# A lower bound for every wave function made of electron pairs in fixed orbitals: 6 electrons in 5 orbitals of the cation [CH+]=C=C1CS1

The cation C₄H₃S⁺ (SMILES [CH+]=C=C1CS1, with its heavy atoms numbered from the left). Bond lengths in Å: C2–C3 1.36; C3–S 1.65. We keep 6 electrons in 5 localized RHF/6-31G orbitals, and freeze the other 36. Filled in the mean field: 1 = s(S), 2 = σ(C2–C3), 3 = π(C3–S). Empty: 4 = σ*(C2–C3), 5 = π*(C2–C3–S).

H = Σ h_pq E_pq + ½ Σ (pq|rs) (E_pq E_rs − δ_qr E_ps), where E_pq = a†_p↑ a_q↑ + a†_p↓ a_q↓. It is defined by these rounded integrals, in units of 5 millihartree, with h_pq = h_qp and (pq|rs) = (qp|rs) = (rs|pq). Any others are zero.
h11 = −545, h22 = −574, h33 = −475, h44 = −323, h55 = −424, h12 = 3, h24 = 25, h35 = −1
(11|11) = 114, (11|22) = 41, (11|33) = 86, (11|44) = 43, (11|55) = 56, (22|22) = 148, (22|33) = 54, (22|44) = 140, (22|55) = 96, (33|33) = 84, (33|44) = 55, (33|55) = 67, (44|44) = 143, (44|55) = 99, (55|55) = 98
(13|13) = 15, (15|15) = 4, (23|23) = 1, (24|24) = 31, (25|25) = 6, (34|34) = 1, (35|35) = 14, (45|45) = 8
(11|24) = −5, (11|35) = 18, (22|12) = −1, (22|24) = −1, (22|35) = −20, (33|12) = −1, (33|24) = −8, (33|35) = 10, (44|12) = −1, (44|35) = −20, (55|12) = −1, (55|24) = −15, (55|35) = −16
(13|15) = 8, (13|25) = −1, (15|25) = −1, (15|45) = 1, (23|25) = −2, (23|34) = −1, (23|45) = 2, (24|35) = 5, (25|34) = 2, (25|45) = −5, (34|45) = −2

Proved bounds are rounded outwards, the gaps between them come from the printed numbers, and a number after “at most” is rounded up. Means, estimates and other approximate numbers below are rounded one at a time, so a list of them can miss its exact total in the last digit, and one that shows as zero may just be small.

Let E be the lowest energy of 6 electrons among states in which each of these orbitals is either empty or doubly occupied (seniority zero). They include perfect pairing, the antisymmetrized geminal power and pair coupled cluster in these orbitals, so a lower bound on E limits the expectation value of H in any of those wave functions.

## Pairs as hard-core bosons

Let b_p = a_p↓ a_p↑ and N_p = b_p†b_p, which is 0 or 1. The b of different orbitals commute, and b_p b_p† = 1 − N_p. On these states
H = Σ_p (2 h_pp + (pp|pp)) N_p + Σ_{p<q} (4 (pp|qq) − 2 K_pq) N_p N_q + Σ_{p<q} K_pq (b_p†b_q + b_q†b_p),
with K_pq = (pq|pq). Count departures from the mean-field state Φ by x_i = 1 − N_i for its filled orbitals and x_a = N_a for its empty ones. Then the first two sums are
D = −2150 + 498 x1 + 622 x2 + 338 x3 + 385 x4 + 78 x5 + 164 x1x2 + 314 x1x3 − 172 x1x4 − 216 x1x5 + 214 x2x3 − 498 x2x4 − 372 x2x5 − 218 x3x4 − 240 x3x5 + 380 x4x5

## A trial state

Moving a pair from i to a raises D by some Δ. If that were the only excitation, it would have the amplitude −t, with t = K/(Δ/2 + √(Δ²/4 + K²)), and would lower the energy by K t. These are the main ones.

| i → a | K | Δ | t | K t |
| --- | --- | --- | --- | --- |
| 1 → 5 | 4 | 360 | 0.011 | 0.04 |
| 2 → 4 | 31 | 509 | 0.0607 | 1.88 |
| 2 → 5 | 6 | 328 | 0.018 | 0.11 |
| 3 → 4 | 1 | 505 | 0.002 | 0.00 |
| 3 → 5 | 14 | 176 | 0.079 | 1.11 |

Tuning the amplitudes numerically for the lowest energy gives
ψ = exp(−0.01 b5†b1 − 0.06 b4†b2 − 0.02 b5†b2 − 0.08 b5†b3) Φ.
Summing exactly over its 7 configurations gives ⟨x⟩ ≈ (0.000, 0.004, 0.006, 0.004, 0.007). D has the mean −2146.89 and the hops −6.20, both rounded up, so E ≤ −2153.09.

## A nearly linear bound on D

The squares will need a positive multiple of each x, so first get rid of most of D's products. They are large, but they are nearly those of the square of the total charge. With y_i = −x_i and y_a = x_a, the sum Σ y is zero, so we may subtract (Σ λ_p y_p)(Σ y). That takes λ_p + λ_q from the coefficient of each y_p y_q, and λ_p from that of x_p, as x² = x. If every y_p y_q had the same coefficient, taking each λ to be half of it would remove them all. In general we tune the λ numerically for the best final bound, together with the bounds on the products that remain. That tuning allows the square of any combination of the b, or of the b†, and not only the simpler squares in the next section. Tuning the λ, with general squares and nothing rounded, reaches a lower bound of about −2153.10 (computed, not proved). With
λ = (−9, 173, 41, 181, 199),
D = −2150 + 507 x1 + 449 x2 + 297 x3 + 204 x4 − 121 x5 + 282 x1x3 − 26 x1x5 − 144 x2x4 + 4 x3x4
Keep each positive product k_ia x_i x_a whose filled and empty orbitals are joined by a hop, and drop the other positive products. Bound each negative one by its own x, using x_p (1 − x_q) ≥ 0:
−26 x1x5 ≥ −26 x1, −144 x2x4 ≥ −144 x4
That leaves
D ≥ −2150 + 481 x1 + 449 x2 + 297 x3 + 60 x4 − 121 x5 + 4 x3x4

## Squares that vanish to first order

To first order in its amplitudes, a state like ψ is annihilated by B_i = b_i† + Σ_a t_ia b_a† and by B_a = b_a + Σ_i t_ia b_i. Subtract Σ z_p B_p†B_p from H. Subtract the square of b_i†b_a + t_ia too, with the weight k_ia, which uses up a kept product and costs k_ia t_ia². That removes the hop between i and a exactly if t_ia = K_ia/(z_i + z_a + k_ia). The squares of the B also contain z_p x_p + r_p (1 − x_p), where r_p = Σ_q z_q t_pq², which we round up, and the r are what lowers the bound. A hop c between two filled or two empty orbitals becomes a square when |c| (x_p + x_q) is added, so that is taken from the x too. The z should be as large as all this allows. Subtracting μ Σ y trades the filled orbitals' coefficients against the empty ones'. The numerically tuned value μ = −205 leaves room for
z = (261, 244.1, 76.8, 258.2, 77)
B1 = b1† + (4/338) b5†
B2 = b2† + (31/502.3) b4† + (6/321.1) b5†
B3 = b3† + (1/339) b4† + (14/153.8) b5†
B4 = b4 + (31/502.3) b2 + (1/339) b3
B5 = b5 + (4/338) b1 + (6/321.1) b2 + (14/153.8) b3

The squares' cross terms also change the hops between two filled or two empty orbitals, to c = K_pq − Σ_s z_s t_ps t_qs. The table below adds up their unrounded sizes for each orbital, and rounds up. The c are about
−0.02 for 1–2, 14.92 for 1–3, 0.82 for 2–3, 7.70 for 4–5

| orbital | coefficient of x, with μ | z | r | sizes of its leftover hops | what is left |
| --- | --- | --- | --- | --- | --- |
| 1 | 276 | 261 | 0.011 | 14.94 | 0.071 |
| 2 | 244 | 244.1 | 1.011 | 0.84 | 0.071 |
| 3 | 92 | 76.8 | 0.641 | 15.74 | 0.101 |
| 4 | 265 | 258.2 | 0.931 | 7.7 | 0.031 |
| 5 | 84 | 77 | 0.759 | 7.7 | 0.059 |

No leftover is negative. The terms k t² add up to at most 0.001. Hence E ≥ −2150 − 0.011 − 1.011 − 0.641 − 0.931 − 0.759 − 0.001 = −2153.354.

The lower bound is at most 0.27 below the upper bound. Evaluating each nonnegative part in ψ shows where that slack lies.

| part | slack |
| --- | --- |
| the squares for the filled orbitals | 0.01 |
| the squares for the empty orbitals | 0.01 |
| the squares for the leftover hops | 0.23 |
| the squares of the b_i†b_a + t | 0.00 |
| the products that were dropped or bounded | 0.00 |
| the leftover terms in x, and rounding | 0.01 |
| rounding of the total and of the rows above | 0.01 |

## Putting the other hops to work

A hop K between two filled or two empty orbitals was paid for by the plain square of b_p + b_q or its adjoint, which doesn't vanish on ψ. Use the square of B_p + B_q instead. It pays for part of the main hops as well, and should win back up to about K Σ_s (t_ps + t_qs)².

| hop | K | estimated gain |
| --- | --- | --- |
| 1–3 | 15 | 0.16 |
| 2–3 | 1 | 0.02 |
| 4–5 | 8 | 0.12 |

Do this for 1–3, 2–3 and 4–5. So subtract Σ Z_pq B_p†B_q, where the matrix Z has z on its diagonal and these K off it, and is positive definite. The amplitudes must now solve Σ_j Z_ij t_ja + Σ_b t_ib Z_ba + k_ia t_ia = K_ia, and r_p = Σ t_pq Z_qs t_sp. With μ = −209, take
z = (271.9, 240.8, 88.2, 269.6, 88.3)
B1 = b1† − 0.0001 b4† + 0.0078 b5†
B2 = b2† + 0.0605 b4† + 0.0165 b5†
B3 = b3† + 0.0009 b4† + 0.0785 b5†
B4 = b4 − 0.0001 b1 + 0.0605 b2 + 0.0009 b3
B5 = b5 + 0.0078 b1 + 0.0165 b2 + 0.0785 b3

The squares' cross terms also change the hops between two filled or two empty orbitals, to c = K_pq − Z_pq − Σ t_ps Z_su t_uq. The table below adds up their unrounded sizes for each orbital, and rounds up. The c are about
−0.01 for 1–2, −0.05 for 1–3, −0.17 for 2–3, −0.25 for 4–5

| orbital | coefficient of x, with μ | z | r | sizes of its leftover hops | what is left |
| --- | --- | --- | --- | --- | --- |
| 1 | 272 | 271.9 | 0.006 | 0.07 | 0.036 |
| 2 | 240 | 240.8 | 1.027 | 0.19 | 0.037 |
| 3 | 88 | 88.2 | 0.546 | 0.23 | 0.116 |
| 4 | 269 | 269.6 | 0.882 | 0.26 | 0.022 |
| 5 | 88 | 88.3 | 0.647 | 0.26 | 0.087 |

No leftover is negative. Rounding the amplitudes leaves hops between filled and empty orbitals whose sizes add up to at most 0.072. The terms k t² add up to at most 0.001. Hence E ≥ −2150 − 0.006 − 1.027 − 0.546 − 0.882 − 0.647 − 0.072 − 0.001 = −2153.181.

The lower bound is at most 0.10 below the upper bound. Evaluating each nonnegative part in ψ shows where that slack lies.

| part | slack |
| --- | --- |
| the squares for the filled orbitals | 0.01 |
| the squares for the empty orbitals | 0.00 |
| the squares for the leftover hops | 0.00 |
| the squares of the b_i†b_a + t | 0.00 |
| the products that were dropped or bounded | 0.00 |
| the leftover terms in x, and rounding | 0.08 |
| rounding of the total and of the rows above | 0.01 |

## Testing a natural-orbital functional

Piris's functional PNOF7 prescribes the means of x_p x_q and b_p†b_q directly, without a wave function. Pair the orbitals as 2–4 and 3–5, and let φ_p = √(⟨x_p⟩(1 − ⟨x_p⟩)). The two orbitals of a pair are excited together, with ⟨b_i†b_a⟩ = −φ_i. Orbitals of different pairs are excited independently, and yet have ⟨b_p†b_q⟩ = −φ_p φ_q. With ⟨x⟩ = 0.004 and 0.007 for the pairs, which is near its minimum, and 0 for any other orbital, its energy is about −2153.15. That is above the proved bound, so this test doesn't rule these means out.

## Is the true ground state paired?

Now allow any state, and let E′ be the lowest energy of all. Diagonalizing numerically gives E′ ≈ −2153.355. That is below the lower bound on E, which suggests that the answer is no, but isn't a proof.

H is small enough to diagonalize numerically, so we use the ground state and its energy to choose a short trial state, allowing up to six configurations and 20 determinants in all. For an upper bound, mix these configurations, where |22↑0↓⟩ means a†_1↑ a†_1↓ a†_2↑ a†_2↓ a†_3↑ a†_5↓ acting on the vacuum, and so on:
φ1 = |22200⟩
φ2 = |20220⟩
φ3 = |22002⟩
φ4 = |2↑↑↓↓⟩ + |2↑↓↑↓⟩ − 2|2↑↓↓↑⟩ − 2|2↓↑↑↓⟩ + |2↓↑↓↑⟩ + |2↓↓↑↑⟩
φ5 = |20202⟩
φ6 = |22↑0↓⟩ − |22↓0↑⟩
The determinant |22200⟩ has the energy −2·545 − 2·574 − 2·475 + 114 + 148 + 84 + 4·41 + 4·86 + 4·54 − 2·15 − 2·1 = −2150. By the Slater–Condon rules, the lower triangle of ⟨φi|H + 2150|φj⟩ is
φ1: 0
φ2: 31, 509
φ3: 14, 0, 176
φ4: −30, −18, −18, 4104
φ5: 6, 8, 1, 12, 328
φ6: −2, 0, −54, 48, 4, 156
Take ψ′ = 200 φ1 − 12 φ2 − 16 φ3 + φ4 − 3 φ5 − 3 φ6. Then ⟨ψ′|H + 2150|ψ′⟩ = −132180 and ⟨ψ′|ψ′⟩ = 40439, so E′ ≤ −2150 − 132180/40439 ≤ −2153.26.

That is below the bound on E, so every paired wave function in these orbitals misses the true energy by at least 0.07.

## Result

So, rounding outwards, −2153.19 ≤ E ≤ −2153.09 is proved for this Hamiltonian. The window is 0.10 wide (about 0.50 millihartree), against the 3.09 by which the upper bound lies below the mean-field determinant. Diagonalizing in floating point gives E ≈ −2153.10, which isn't part of the proof.

# The same method for 6 electrons in 5 orbitals of the cation [CH+]=C=C1CS1 with its C2–C3 bond stretched to 2.25 Å

The cation C₄H₃S⁺ (SMILES [CH+]=C=C1CS1, with its heavy atoms numbered from the left), with its C2–C3 bond stretched from 1.36 to 2.25 Å. Bond lengths in Å: C3–S 1.64. We keep 6 electrons in 5 localized RHF/6-31G orbitals, and freeze the other 36. Filled in the mean field: 1 = s(S), 2 = σ(C2–C3), 3 = π(C3–S). Empty: 4 = σ*(C2–C3), 5 = π*(C3–S).

H = Σ h_pq E_pq + ½ Σ (pq|rs) (E_pq E_rs − δ_qr E_ps), where E_pq = a†_p↑ a_q↑ + a†_p↓ a_q↓. It is defined by these rounded integrals, in units of 5 millihartree, with h_pq = h_qp and (pq|rs) = (qp|rs) = (rs|pq). Any others are zero.
h11 = −545, h22 = −453, h33 = −477, h44 = −361, h55 = −429, h12 = 5, h24 = 46, h35 = 5
(11|11) = 115, (11|22) = 39, (11|33) = 85, (11|44) = 38, (11|55) = 60, (22|22) = 106, (22|33) = 52, (22|44) = 101, (22|55) = 83, (33|33) = 84, (33|44) = 48, (33|55) = 73, (44|44) = 112, (44|55) = 73, (55|55) = 102
(13|13) = 14, (14|14) = 1, (15|15) = 5, (23|23) = 2, (24|24) = 31, (25|25) = 9, (34|34) = 1, (35|35) = 19, (45|45) = 4
(11|24) = −6, (11|35) = −20, (22|24) = −12, (22|35) = 20, (33|12) = −1, (33|24) = −11, (33|35) = −8, (44|24) = 6, (44|35) = 16, (55|12) = −1, (55|24) = −25, (55|35) = 18
(13|15) = −8, (13|25) = 1, (15|25) = −1, (23|25) = 4, (23|34) = −1, (23|45) = −3, (24|35) = −8, (25|34) = −2, (25|45) = −6, (34|45) = 2

Let E be the lowest energy of 6 electrons among states in which each of these orbitals is either empty or doubly occupied (seniority zero).

## Pairs as hard-core bosons

On these states
H = Σ_p (2 h_pp + (pp|pp)) N_p + Σ_{p<q} (4 (pp|qq) − 2 K_pq) N_p N_q + Σ_{p<q} K_pq (b_p†b_q + b_q†b_p),
with K_pq = (pq|pq). Count departures from the mean-field state Φ by x_i = 1 − N_i for its filled orbitals and x_a = N_a for its empty ones. Then the first two sums are
D = −1973 + 507 x1 + 440 x2 + 354 x3 + 72 x4 + 42 x5 + 156 x1x2 + 312 x1x3 − 150 x1x4 − 230 x1x5 + 204 x2x3 − 342 x2x4 − 314 x2x5 − 190 x3x4 − 254 x3x5 + 284 x4x5

## A trial state

| i → a | K | Δ | t | K t |
| --- | --- | --- | --- | --- |
| 1 → 4 | 1 | 429 | 0.002 | 0.00 |
| 1 → 5 | 5 | 319 | 0.016 | 0.08 |
| 2 → 4 | 31 | 170 | 0.1767 | 5.48 |
| 2 → 5 | 9 | 168 | 0.053 | 0.48 |
| 3 → 4 | 1 | 236 | 0.004 | 0.00 |
| 3 → 5 | 19 | 142 | 0.1315 | 2.50 |

Tuning the amplitudes numerically for the lowest energy gives
ψ = exp(−0.01 b5†b1 − 0.18 b4†b2 − 0.05 b5†b2 − 0.13 b5†b3) Φ.
Summing exactly over its 7 configurations gives ⟨x⟩ ≈ (0.000, 0.034, 0.017, 0.031, 0.019). D has the mean −1964.90 and the hops −16.45, both rounded up, so E ≤ −1981.35.

## A nearly linear bound on D

With y_i = −x_i and y_a = x_a, the sum Σ y is zero, so we may subtract (Σ λ_p y_p)(Σ y). Tuning the λ, with general squares and nothing rounded, reaches a lower bound of about −1981.70 (computed, not proved). With
λ = (42, 133, 78, 108, 176),
D = −1973 + 465 x1 + 307 x2 + 276 x3 − 36 x4 − 134 x5 − 19 x1x2 + 192 x1x3 − 12 x1x5 − 7 x2x3 − 101 x2x4 − 5 x2x5 − 4 x3x4
Drop the positive products. Bound each negative one by its own x, using x_p (1 − x_q) ≥ 0:
−19 x1x2 ≥ −19 x1, −12 x1x5 ≥ −12 x1, −7 x2x3 ≥ −7 x3, −101 x2x4 ≥ −101 x4, −5 x2x5 ≥ −5 x5, −4 x3x4 ≥ −4 x3
That leaves
D ≥ −1973 + 434 x1 + 307 x2 + 265 x3 − 137 x4 − 139 x5

## Squares that vanish to first order

Subtract Σ z_p B_p†B_p from H. That removes the hop between i and a exactly if t_ia = K_ia/(z_i + z_a). The numerically tuned value μ = −196 leaves room for
z = (224, 111.6, 55.3, 59.8, 56.1)
B1 = b1† + (1/283.8) b4† + (5/280.1) b5†
B2 = b2† + (31/171.4) b4† + (9/167.7) b5†
B3 = b3† + (1/115.1) b4† + (19/111.4) b5†
B4 = b4 + (1/283.8) b1 + (31/171.4) b2 + (1/115.1) b3
B5 = b5 + (5/280.1) b1 + (9/167.7) b2 + (19/111.4) b3

The squares' cross terms also change the hops between two filled or two empty orbitals, to c = K_pq − Σ_s z_s t_ps t_qs. The table below adds up their unrounded sizes for each orbital, and rounds up. The c are about
−0.09 for 1–2, 13.83 for 1–3, 1.39 for 2–3, 2.82 for 4–5

| orbital | coefficient of x, with μ | z | r | sizes of its leftover hops | what is left |
| --- | --- | --- | --- | --- | --- |
| 1 | 238 | 224 | 0.019 | 13.92 | 0.099 |
| 2 | 111 | 111.6 | 2.118 | 1.49 | 0.028 |
| 3 | 69 | 55.3 | 1.637 | 15.22 | 0.117 |
| 4 | 59 | 59.8 | 3.658 | 2.83 | 0.028 |
| 5 | 57 | 56.1 | 2.002 | 2.83 | 0.072 |

No leftover is negative. Hence E ≥ −1973 − 0.019 − 2.118 − 1.637 − 3.658 − 2.002 = −1982.434.

The lower bound is at most 1.09 below the upper bound.

| part | slack |
| --- | --- |
| the squares for the filled orbitals | 0.15 |
| the squares for the empty orbitals | 0.11 |
| the squares for the leftover hops | 0.55 |
| the products that were dropped or bounded | 0.26 |
| the leftover terms in x, and rounding | 0.01 |
| rounding of the total and of the rows above | 0.01 |

## Putting the other hops to work

A hop K between two filled or two empty orbitals was paid for by the plain square of b_p + b_q or its adjoint, which doesn't vanish on ψ. Use the square of B_p + B_q instead.

| hop | K | estimated gain |
| --- | --- | --- |
| 1–3 | 14 | 0.50 |
| 2–3 | 2 | 0.17 |
| 4–5 | 4 | 0.35 |

Do this for 1–3, 2–3 and 4–5. So subtract Σ Z_pq B_p†B_q, where the matrix Z has z on its diagonal and these K off it, and is positive definite. The amplitudes must now solve Σ_j Z_ij t_ja + Σ_b t_ib Z_ba = K_ia, and r_p = Σ t_pq Z_qs t_sp. With μ = −202, take
z = (231.8, 106.6, 63.7, 67.3, 63.7)
B1 = b1† + 0.0032 b4† + 0.0099 b5†
B2 = b2† + 0.1772 b4† + 0.047 b5†
B3 = b3† + 0.0001 b4† + 0.1473 b5†
B4 = b4 + 0.0032 b1 + 0.1772 b2 + 0.0001 b3
B5 = b5 + 0.0099 b1 + 0.047 b2 + 0.1473 b3

The squares' cross terms also change the hops between two filled or two empty orbitals, to c = K_pq − Z_pq − Σ t_ps Z_su t_uq. The table below adds up their unrounded sizes for each orbital, and rounds up. The c are about
−0.08 for 1–2, −0.09 for 1–3, −0.55 for 2–3, −0.95 for 4–5

| orbital | coefficient of x, with μ | z | r | sizes of its leftover hops | what is left |
| --- | --- | --- | --- | --- | --- |
| 1 | 232 | 231.8 | 0.008 | 0.18 | 0.028 |
| 2 | 105 | 106.6 | 2.321 | 0.63 | 0.091 |
| 3 | 63 | 63.7 | 1.383 | 0.65 | 0.033 |
| 4 | 65 | 67.3 | 3.35 | 0.96 | 0.09 |
| 5 | 63 | 63.7 | 1.709 | 0.96 | 0.049 |

No leftover is negative. Rounding the amplitudes leaves hops between filled and empty orbitals whose sizes add up to at most 0.016. Hence E ≥ −1973 − 0.008 − 2.321 − 1.383 − 3.35 − 1.709 − 0.016 = −1981.787.

The lower bound is at most 0.44 below the upper bound.

| part | slack |
| --- | --- |
| the squares for the filled orbitals | 0.05 |
| the squares for the empty orbitals | 0.03 |
| the squares for the leftover hops | 0.06 |
| the products that were dropped or bounded | 0.26 |
| the leftover terms in x, and rounding | 0.03 |
| rounding of the total and of the rows above | 0.01 |

## Testing a natural-orbital functional

Piris's functional PNOF7 prescribes the means of x_p x_q and b_p†b_q directly, without a wave function. Pair the orbitals as 2–4 and 3–5, and let φ_p = √(⟨x_p⟩(1 − ⟨x_p⟩)). With ⟨x⟩ = 0.035 and 0.022 for the pairs, which is near its minimum, and 0 for any other orbital, its energy is about −1981.77. That is very close to the proved bound, so we draw no conclusion from it.

## Is the true ground state paired?

Now allow any state, and let E′ be the lowest energy of all. Diagonalizing numerically gives E′ ≈ −1982.954. That is below the lower bound on E, which suggests that the answer is no, but isn't a proof.

H is small enough to diagonalize numerically, so we use the ground state and its energy to choose a short trial state, allowing up to six configurations and 20 determinants in all. For an upper bound, mix these configurations, where |22↑0↓⟩ means a†_1↑ a†_1↓ a†_2↑ a†_2↓ a†_3↑ a†_5↓ acting on the vacuum, and so on:
φ1 = |22200⟩
φ2 = |20220⟩
φ3 = |22002⟩
φ4 = |2↑↑↓↓⟩ + |2↑↓↑↓⟩ − 2|2↑↓↓↑⟩ − 2|2↓↑↑↓⟩ + |2↓↑↓↑⟩ + |2↓↓↑↑⟩
φ5 = |20202⟩
φ6 = |22↑0↓⟩ − |22↓0↑⟩
The determinant |22200⟩ has the energy −2·545 − 2·453 − 2·477 + 115 + 106 + 84 + 4·39 + 4·85 + 4·52 − 2·14 − 2·2 = −1973. By the Slater–Condon rules, the lower triangle of ⟨φi|H + 1973|φj⟩ is
φ1: 0
φ2: 31, 170
φ3: 19, 0, 142
φ4: 48, 30, 30, 1800
φ5: 9, 4, 2, −18, 168
φ6: 2, 0, 54, 78, −8, 140
Take ψ′ = 50 φ1 − 8 φ2 − 7 φ3 − φ4 − 2 φ5 + 2 φ6. Then ⟨ψ′|H + 1973|ψ′⟩ = −24178 and ⟨ψ′|ψ′⟩ = 2637, so E′ ≤ −1973 − 24178/2637 ≤ −1982.16.

That is below the bound on E, so every paired wave function in these orbitals misses the true energy by at least 0.37.

## Result

So, rounding outwards, −1981.79 ≤ E ≤ −1981.35 is proved for this Hamiltonian. The window is 0.44 wide (about 2.2 millihartree), against the 8.35 by which the upper bound lies below the mean-field determinant. Diagonalizing in floating point gives E ≈ −1981.37, which isn't part of the proof.

# The same method for 6 electrons in 5 orbitals of the cation [CH+]=C=C1CS1 with its C2–C3 bond stretched to 3.25 Å

The cation C₄H₃S⁺ (SMILES [CH+]=C=C1CS1, with its heavy atoms numbered from the left), with its C2–C3 bond stretched from 1.36 to 3.25 Å. Bond lengths in Å: C3–S 1.64. We keep 6 electrons in 5 localized RHF/6-31G orbitals, and freeze the other 36. Filled in the mean field: 1 = s(S), 2 = σ(C2–C3), 3 = π(C3–S). Empty: 4 = σ*(C2–C3), 5 = π*(C3–S).

H = Σ h_pq E_pq + ½ Σ (pq|rs) (E_pq E_rs − δ_qr E_ps), where E_pq = a†_p↑ a_q↑ + a†_p↓ a_q↓. It is defined by these rounded integrals, in units of 5 millihartree, with h_pq = h_qp and (pq|rs) = (qp|rs) = (rs|pq). Any others are zero.
h11 = −542, h22 = −435, h33 = −474, h44 = −303, h55 = −425, h12 = 2, h14 = −2, h24 = 55, h35 = 5
(11|11) = 115, (11|22) = 40, (11|33) = 86, (11|44) = 32, (11|55) = 59, (22|22) = 102, (22|33) = 53, (22|44) = 72, (22|55) = 89, (33|33) = 85, (33|44) = 38, (33|55) = 71, (44|44) = 101, (44|55) = 52, (55|55) = 105
(13|13) = 15, (14|14) = 1, (15|15) = 5, (23|23) = 2, (24|24) = 24, (25|25) = 13, (34|34) = 1, (35|35) = 17, (45|45) = 2
(11|14) = 1, (11|24) = −6, (11|35) = −19, (22|12) = −1, (22|24) = −22, (22|35) = 20, (33|12) = −1, (33|24) = −10, (33|35) = −9, (44|24) = 14, (44|35) = 8, (55|12) = −1, (55|24) = −25, (55|35) = 18
(13|15) = −8, (13|25) = 1, (15|23) = −1, (15|25) = −1, (23|25) = 5, (23|34) = −1, (23|45) = −2, (24|35) = −8, (25|34) = −2, (25|45) = −5, (34|45) = 1

Let E be the lowest energy of 6 electrons among states in which each of these orbitals is either empty or doubly occupied (seniority zero).

## Pairs as hard-core bosons

On these states
H = Σ_p (2 h_pp + (pp|pp)) N_p + Σ_{p<q} (4 (pp|qq) − 2 K_pq) N_p N_q + Σ_{p<q} K_pq (b_p†b_q + b_q†b_p),
with K_pq = (pq|pq). Count departures from the mean-field state Φ by x_i = 1 − N_i for its filled orbitals and x_a = N_a for its empty ones. Then the first two sums are
D = −1918 + 495 x1 + 400 x2 + 341 x3 + 11 x4 + 61 x5 + 160 x1x2 + 314 x1x3 − 126 x1x4 − 226 x1x5 + 208 x2x3 − 240 x2x4 − 330 x2x5 − 150 x3x4 − 250 x3x5 + 204 x4x5

## A trial state

| i → a | K | Δ | t | K t |
| --- | --- | --- | --- | --- |
| 1 → 4 | 1 | 380 | 0.003 | 0.00 |
| 1 → 5 | 5 | 330 | 0.015 | 0.08 |
| 2 → 4 | 24 | 171 | 0.1377 | 3.30 |
| 2 → 5 | 13 | 131 | 0.0983 | 1.28 |
| 3 → 4 | 1 | 202 | 0.00495 | 0.00 |
| 3 → 5 | 17 | 152 | 0.1105 | 1.88 |

Tuning the amplitudes numerically for the lowest energy gives
ψ = exp(−0.01 b5†b1 − 0.14 b4†b2 − 0.09 b5†b2 − 0.11 b5†b3) Φ.
Summing exactly over its 7 configurations gives ⟨x⟩ ≈ (0.000, 0.027, 0.012, 0.019, 0.020). D has the mean −1911.898 and the hops −12.437, both rounded up, so E ≤ −1924.33.

## A nearly linear bound on D

With y_i = −x_i and y_a = x_a, the sum Σ y is zero, so we may subtract (Σ λ_p y_p)(Σ y). Tuning the λ, with general squares and nothing rounded, reaches a lower bound of about −1925.63 (computed, not proved). With
λ = (63, 142, 87, 63, 163),
D = −1918 + 432 x1 + 258 x2 + 254 x3 − 52 x4 − 102 x5 − 45 x1x2 + 164 x1x3 − 21 x2x3 − 35 x2x4 − 25 x2x5 − 22 x4x5
Drop the positive products. Bound each negative one by its own x, using x_p (1 − x_q) ≥ 0:
−45 x1x2 ≥ −45 x1, −21 x2x3 ≥ −21 x3, −35 x2x4 ≥ −35 x4, −25 x2x5 ≥ −25 x5, −22 x4x5 ≥ −22 x4
That leaves
D ≥ −1918 + 387 x1 + 258 x2 + 233 x3 − 109 x4 − 127 x5

## Squares that vanish to first order

Subtract Σ z_p B_p†B_p from H. That removes the hop between i and a exactly if t_ia = K_ia/(z_i + z_a). The numerically tuned value μ = −172 leaves room for
z = (200, 86.8, 46.6, 64.5, 46.8)
B1 = b1† + (1/264.5) b4† + (5/246.8) b5†
B2 = b2† + (24/151.3) b4† + (13/133.6) b5†
B3 = b3† + (1/111.1) b4† + (17/93.4) b5†
B4 = b4 + (1/264.5) b1 + (24/151.3) b2 + (1/111.1) b3
B5 = b5 + (5/246.8) b1 + (13/133.6) b2 + (17/93.4) b3

The squares' cross terms also change the hops between two filled or two empty orbitals, to c = K_pq − Σ_s z_s t_ps t_qs. The table below adds up their unrounded sizes for each orbital, and rounds up. The c are about
−0.13 for 1–2, 14.83 for 1–3, 1.08 for 2–3, 0.57 for 4–5

| orbital | coefficient of x, with μ | z | r | sizes of its leftover hops | what is left |
| --- | --- | --- | --- | --- | --- |
| 1 | 215 | 200 | 0.021 | 14.96 | 0.061 |
| 2 | 86 | 86.8 | 2.067 | 1.21 | 0.057 |
| 3 | 61 | 46.6 | 1.556 | 15.91 | 0.046 |
| 4 | 63 | 64.5 | 2.191 | 0.57 | 0.121 |
| 5 | 45 | 46.8 | 2.448 | 0.57 | 0.078 |

No leftover is negative. Hence E ≥ −1918 − 0.021 − 2.067 − 1.556 − 2.191 − 2.448 = −1926.283.

The lower bound is at most 1.96 below the upper bound.

| part | slack |
| --- | --- |
| the squares for the filled orbitals | 0.36 |
| the squares for the empty orbitals | 0.31 |
| the squares for the leftover hops | 0.31 |
| the products that were dropped or bounded | 0.96 |
| the leftover terms in x, and rounding | 0.01 |
| rounding of the total and of the rows above | 0.01 |

## Putting the other hops to work

A hop K between two filled or two empty orbitals was paid for by the plain square of b_p + b_q or its adjoint, which doesn't vanish on ψ. Use the square of B_p + B_q instead.

| hop | K | estimated gain |
| --- | --- | --- |
| 1–3 | 15 | 0.62 |
| 2–3 | 2 | 0.21 |
| 4–5 | 2 | 0.21 |

Do this for 1–3, 2–3 and 4–5. So subtract Σ Z_pq B_p†B_q, where the matrix Z has z on its diagonal and these K off it, and is positive definite. The amplitudes must now solve Σ_j Z_ij t_ja + Σ_b t_ib Z_ba = K_ia, and r_p = Σ t_pq Z_qs t_sp. With μ = −180, take
z = (206.8, 79.3, 53.3, 71.7, 53.8)
B1 = b1† + 0.0034 b4† + 0.0102 b5†
B2 = b2† + 0.1577 b4† + 0.093 b5†
B3 = b3† + 0.0026 b4† + 0.1555 b5†
B4 = b4 + 0.0034 b1 + 0.1577 b2 + 0.0026 b3
B5 = b5 + 0.0102 b1 + 0.093 b2 + 0.1555 b3

The squares' cross terms also change the hops between two filled or two empty orbitals, to c = K_pq − Z_pq − Σ t_ps Z_su t_uq. The table below adds up their unrounded sizes for each orbital, and rounds up. The c are about
−0.09 for 1–2, −0.09 for 1–3, −0.86 for 2–3, −1.25 for 4–5

| orbital | coefficient of x, with μ | z | r | sizes of its leftover hops | what is left |
| --- | --- | --- | --- | --- | --- |
| 1 | 207 | 206.8 | 0.007 | 0.19 | 0.017 |
| 2 | 78 | 79.3 | 2.308 | 0.96 | 0.048 |
| 3 | 53 | 53.3 | 1.303 | 0.95 | 0.053 |
| 4 | 71 | 71.7 | 1.977 | 1.25 | 0.027 |
| 5 | 53 | 53.8 | 2.102 | 1.25 | 0.052 |

No leftover is negative. Rounding the amplitudes leaves hops between filled and empty orbitals whose sizes add up to at most 0.022. Hence E ≥ −1918 − 0.007 − 2.308 − 1.303 − 1.977 − 2.102 − 0.022 = −1925.719.

The lower bound is at most 1.39 below the upper bound.

| part | slack |
| --- | --- |
| the squares for the filled orbitals | 0.19 |
| the squares for the empty orbitals | 0.16 |
| the squares for the leftover hops | 0.04 |
| the products that were dropped or bounded | 0.96 |
| the leftover terms in x, and rounding | 0.03 |
| rounding of the total and of the rows above | 0.01 |

## Testing a natural-orbital functional

Piris's functional PNOF7 prescribes the means of x_p x_q and b_p†b_q directly, without a wave function. Pair the orbitals as 2–4 and 3–5, and let φ_p = √(⟨x_p⟩(1 − ⟨x_p⟩)). With ⟨x⟩ = 0.022 and 0.016 for the pairs, which is near its minimum, and 0 for any other orbital, its energy is about −1923.80. That is above the proved bound, so this test doesn't rule these means out.

## Is the true ground state paired?

Now allow any state, and let E′ be the lowest energy of all. Diagonalizing numerically gives E′ ≈ −1927.096. That is below the lower bound on E, which suggests that the answer is no, but isn't a proof.

For a proof we tried a short trial state, chosen from that ground state and limited to six configurations and 20 determinants, but it reaches only about −1925.538, which is above the proved bound.

## Result

So, rounding outwards, −1925.72 ≤ E ≤ −1924.33 is proved for this Hamiltonian. The window is 1.39 wide (about 6.9 millihartree), against the 6.33 by which the upper bound lies below the mean-field determinant. Diagonalizing in floating point gives E ≈ −1924.35, which isn't part of the proof.